Casimir inequalities for the spin-½ Heisenberg J₁–J₄ chain

Each site n ∈ ℤ has a spin Sₙ of length ½ (ħ = 1), and

H = Σₙ [Sₙ·Sₙ₊₁ + 2 Sₙ·Sₙ₊₄].

Bound the ground-state energy per site, e, in exact rationals by adding angular momenta.

Bounds and percentage ranges are rounded outwards (lower ends down, upper ends up), but a fraction's decimal after ≈ is rounded to the nearest. The gap and percentages come from the printed bounds.

Averaged over n, let x = ⟨Sₙ·Sₙ₊₁⟩ and y = ⟨Sₙ·Sₙ₊₄⟩, so that e = x + 2y. A block here is two groups of spins, with one coupling inside each and one between them. The pairs in a group of total length A add up to [A(A + 1) − Σs(s + 1)]/2, and groups of lengths A ≥ B have a scalar product in [−B(A + 1), AB]. A block's lowest level is a linear inequality on the means, and a linear program combines these.

Single bonds give x ≥ −3/4 and y ≥ −3/4, so e ≥ −3/4 − 3/2 = −9/4 = −2.25.

Blocks of three spins:
- S₁·(S₂ + S₅) ≥ −½×(1 + 1), so x + y ≥ −1 (the last optimum had −3/2).
- S₅·(S₁ + S₉) ≥ −½×(1 + 1), so y ≥ −1/2 (was −3/4).
Then e = (x + y) + y ≥ −1 − 1/2 = −3/2 = −1.5. An optimal point is x = −1/2, y = −1/2.

Blocks of four spins:
- S₅·(S₁ + S₄ + S₉) ≥ −½×(3/2 + 1), so x + 2y ≥ −5/4 (was −3/2).
Then e = (x + 2y) ≥ −5/4 = −1.25. An optimal point is x = −5/12, y = −5/12. Such blocks of five or six gain nothing in x and y alone.

Bring in the uncoupled p = ⟨Sₙ·Sₙ₊₂⟩, q = ⟨Sₙ·Sₙ₊₃⟩, r = ⟨Sₙ·Sₙ₊₅⟩ and t = ⟨Sₙ·Sₙ₊₈⟩, which must cancel in the end:
- With S₁ + S₄ + S₆ + S₉ of length 0, 1 or 2, 4 S₅·(S₁ + S₄ + S₆ + S₉) + S₁·S₄ + S₁·S₆ + S₁·S₉ + S₄·S₆ + S₄·S₉ + S₆·S₉ is at least 0 − 3/2 = −3/2, −4 − 1/2 = −9/2 or −6 + 3/2 = −9/2, so 8x + 8y + p + 2q + 2r + t ≥ −9/2.
- With S₁ + S₅ of length 0 or 1, −2 S₃·(S₁ + S₅) + S₁·S₅ is at least 0 − 3/4 = −3/4 or −1 + 1/4 = −3/4, so y − 4p ≥ −3/4.
- With S₁ + S₃ of length 0 or 1, −2 S₆·(S₁ + S₃) + S₁·S₃ is at least 0 − 3/4 = −3/4 or −1 + 1/4 = −3/4, so p − 2q − 2r ≥ −3/4.
- S₁·S₉ ≤ ½×½, so t ≤ 1/4.
Then e = (1/8)(8x + 8y + p + 2q + 2r + t) + (15/16)y + (1/16)(y − 4p) + (1/8)(p − 2q − 2r) − (1/8)t ≥ −9/16 − 15/32 − 3/64 − 3/32 − 1/32 = −77/64 ≈ −1.2031. An optimal point is x = −13/64, y = −1/2, p = 1/16, q = 53/256, r = 51/256, t = 1/4.

All two-group blocks of up to six among nine consecutive spins, with 8 unknowns, give e ≥ −1.1985 from 7 inequalities, a separate certificate that is not printed. The uncoupled p, q, r and t were picked with hindsight, by trying subsets of the means in this program's certificate.

From above, take products of blocks in which two groups at full length are coupled to their least total spin. The projection theorem gives the moments, and a bond between blocks has their product. Periods of 1, 2, 3, 4 and 6 sites were searched.
- Single spins, repeated every three sites: point S₁, S₃ up and S₂ down. Then x = (−2×1/4 + 1/4)/3 = −1/12 and y = (−2×1/4 + 1/4)/3 = −1/12, so e ≤ −1/4 = −0.25.
- Pairs, repeated every six sites: couple S₁ with S₅ to a singlet, so that ⟨S₁·S₅⟩ = −3/4; likewise S₂ with S₆; likewise S₃ with S₄. Then x = (5×0 − 3/4)/6 = −1/8 and y = (−2×3/4 + 4×0)/6 = −1/4, so e ≤ −5/8 = −0.625.
- Up to four spins, repeated every six sites: couple S₁ with S₅ to a singlet, so that ⟨S₁·S₅⟩ = −3/4; couple S₂ + S₁₀ (spin 1) with S₃ + S₆ (spin 1) to a singlet, so that, for example, ⟨S₂·S₃⟩ = −1/2. Then x = (5×0 − 1/2)/6 = −1/12 and y = (−3/4 − 2×1/2 + 3×0)/6 = −7/24, so e ≤ −2/3 ≈ −0.6667.

Numerically, weighted clusters of 13 spins certify e ≥ −1.103 (2 s), and a matrix-product state of bond dimension 32 certifies e ≤ −0.986 (0.8 s). The gap between the rational bounds −1.1985 (from all two-group blocks) and −2/3 is 0.532, about 54% of |e| ≈ 0.986. By the numerical bounds, the rational lower bound's own error is 17 to 40% of that gap.

The matrix-product state has x = −0.1993, y = −0.3938, p = 0.0057, q = 0.1322, r = 0.1383 and t = 0.1673 (uncertified). Its excess over −77/64, which includes its own error, is the sum of each inequality's slack times its multiplier:

inequality | slack | multiplier | product
8x + 8y + p + 2q + 2r + t ≥ −9/2 | 0.4692 | 1/8 | 0.0587
y ≥ −1/2 | 0.1062 | 15/16 | 0.0996
y − 4p ≥ −3/4 | 0.3334 | 1/16 | 0.0208
p − 2q − 2r ≥ −3/4 | 0.2147 | 1/8 | 0.0268
t ≤ 1/4 | 0.0827 | 1/8 | 0.0103

These products, from the rounded means, add up to 0.2162.

With coupling J on the y bonds, e = x + Jy. Keep to coupled pairs. Other blocks then matter too:
- S₂·(S₁ + S₃) ≥ −½×(1 + 1), so x ≥ −1/2.
- S₂·(S₁ + S₃ + S₆) ≥ −½×(3/2 + 1), so 2x + y ≥ −5/4.
- S₅·(S₁ + S₄ + S₆ + S₉) ≥ −½×(2 + 1), so x + y ≥ −3/4.

J | optimal x, y | e ≥
0 to 1 | −1/2, −1/4 | −1/2 − (1/4)J
1 to 4 | −1/4, −1/2 | −1/4 − (1/2)J